Classical Heisenberg spins on the chain, with J₁, J₂, J₄ and J₅

The infinite chain has a site at every integer x, and R is the distance between two sites. Each site has a classical unit vector S in three dimensions, and H = Σ J Sᵢ·Sⱼ, counting each pair once, with couplings labelled by symmetry class.

class | R² | example | pairs per site
1 | 1 | 0 to 1 | 1
2 | 4 | 0 to 2 | 1
4 | 16 | −3 to 1 | 1
5 | 25 | −4 to 1 | 1

Bound the ground-state energy per site, E₀, for (J₁, J₂, J₄, J₅) = (−8, −4, 1, −8), (12, 1, 1, −1), (3, −2, 1, −2) and (4, 3, 3, 2).

Decimal bounds are rounded outwards (lower ones down, upper ones up). The field that saturates the spins is rounded up, and gaps come from the printed bounds.

The Luttinger–Tisza method relaxes |S| = 1 on every site to ⟨|S|²⟩ = 1 on average. The energy is then a quadratic form in Fourier modes, so E₀ ≥ min λ(k), where λ is Λ = ½ Σ J e^(ik·r), summed over the separations r. Here k·r = ux.
Λ = J₁ cos u + J₂ cos 2u + J₄ cos 4u + J₅ cos 5u

Symmetric points of the zone give:
k₁ = 0°: J₁ + J₂ + J₄ + J₅
k₂ = 180°: J₂ + J₄ − J₁ − J₅

For (−8, −4, 1, −8), in terms of each class's mean C = ⟨Sᵢ·Sⱼ⟩, the energy per site is E = −8C₁ − 4C₂ + C₄ − 8C₅ ≥ −21. A squared sum of the spins a, b, c, … of a cluster is never negative, and averaging it over the cluster's symmetry images constrains these means. Brackets give the classes of its pairs. Elaborate squares can do better than simple ones, but are listed only where they match the best bound from λ.
On the straight row a at −4, b at 0, c at 1 [bc in class 1; ab in 4; ac in 5], ⟨|a + b − 2c|²⟩ = 6 − 4C₁ + 2C₄ − 4C₅, so L₁ = 3 − 2C₁ + C₄ − 2C₅ ≥ 0. So E + 19 = L₁ + 6(1 − C₁) + 4(1 − C₂) + 6(1 − C₅) ≥ 0.
In floating point, λ = −19, 13 at the symmetric points. The least found is −19, at k₁.
Collinear spins at azimuth k·r on the site at r, with k = 0°, all at polar angle 90° (as whenever none is given), have C = (1, 1, 1, 1) and E = −19. So E₀ = −19. Relative to the size of the upper bound, the gaps were 11% (bonds) and 0 (squares).

For (12, 1, 1, −1), E = 12C₁ + C₂ + C₄ − C₅ ≥ −15.
On the straight row a at 0, b at 1, c at 2 [ab, bc in 1; ac in 2], ⟨|a + 2b + c|²⟩ = 6 + 8C₁ + 2C₂, so L₂ = 3 + 4C₁ + C₂ ≥ 0.
On the straight row −2, 0, 2 [ab, bc in 2; ac in 4], L₃ = ⟨|a − b + c|²⟩ = 3 − 4C₂ + 2C₄ ≥ 0. So E + 23/2 = 3L₂ + (1/2)L₃ + (1 − C₅) ≥ 0.
Here λ = 13, −9 at the symmetric points. Along k = q, with t = cos q, λ = −16t⁵ + 8t⁴ + 20t³ − 6t² + 7t, which is least at t = −0.8442. The least found is −11.2946, at k = 147.6°. A grid of N steps along each reciprocal period misses at most B(2π/N)²/8, where B sums bounds on Λ's second derivatives in those phases. With B = 57, the grids N = 8, 64, 8192 (refined only where needed, in interval arithmetic) have the least λ = −10.1924, −11.2828, −11.2946, and so prove E₀ ≥ −14.6, −11.352, −11.2947.
Coplanar spins with k = 147.6° have C = (−0.84433, 0.42578, −0.63742, 0.95106) and E ≤ −11.2946. So −11.2947 ≤ E₀ ≤ −11.2946. The gaps were 33% (bonds), 1.8% (squares) and 0.00089% (Luttinger–Tisza, all from the grid and rounding). The lower bound used only ⟨|S|²⟩ = 1, so it holds for every mode. The uniform mode has eigenvalue 13, so at magnetization M, E ≥ −11.2947 + 24.2947M², and a field h ≥ 48.59, which adds −hM, saturates the spins.

For (3, −2, 1, −2), E = 3C₁ − 2C₂ + C₄ − 2C₅ ≥ −8.
On the sites of L₁, ⟨|b + 2c − a|²⟩ = 6 + 4C₁ − 2C₄ − 4C₅, so L₄ = 3 + 2C₁ − C₄ − 2C₅ ≥ 0. So E + 121/20 = (3/5)L₂ + (13/20)L₃ + (3/10)L₄ + (7/5)(1 − C₅) ≥ 0.
Here λ = 0, −2 at the symmetric points. Along k = q, with t = cos q, λ = −32t⁵ + 8t⁴ + 40t³ − 12t² − 7t + 3, which is least at t = −0.8364. The least found is −5.9310, at k = 146.8°. With B = 77, the grids N = 8, 64, 8192 have the least λ = −4.5355, −5.9285, −5.9310, and so prove E₀ ≥ −10.5, −6.022, −5.9311.
Coplanar spins with k = 146.8° have C = (−0.8368, 0.4003, −0.6794, 0.9703) and E ≤ −5.9310. So −5.9311 ≤ E₀ ≤ −5.9310. The gaps were 35% (bonds), 2.0% (squares) and 0.0017% (Luttinger–Tisza, all from the grid and rounding).

For (4, 3, 3, 2), E = 4C₁ + 3C₂ + 3C₄ + 2C₅ ≥ −12.
On the sites of L₁, L₅ = ⟨|a + b + c|²⟩ = 3 + 2C₁ + 2C₄ + 2C₅ ≥ 0.
On the sites of L₃, L₆ = ⟨|a + b + c|²⟩ = 3 + 4C₂ + 2C₄ ≥ 0.
On the sites of L₂, L₇ = ⟨|a + b + c|²⟩ = 3 + 4C₁ + 2C₂ ≥ 0. So E + 6 = L₅ + (1/2)L₆ + (1/2)L₇ ≥ 0.
Here λ = 12, 0 at the symmetric points. Along k = q, with t = cos q, λ = 32t⁵ + 24t⁴ − 40t³ − 18t² + 14t, which is least at t = −1/2. The least found is −6, at k = 120°.
Coplanar spins with k = 120° have C = (−1/2, −1/2, −1/2, −1/2) and E = −6. So E₀ = −6. The gaps were 100% (bonds) and 0 (squares).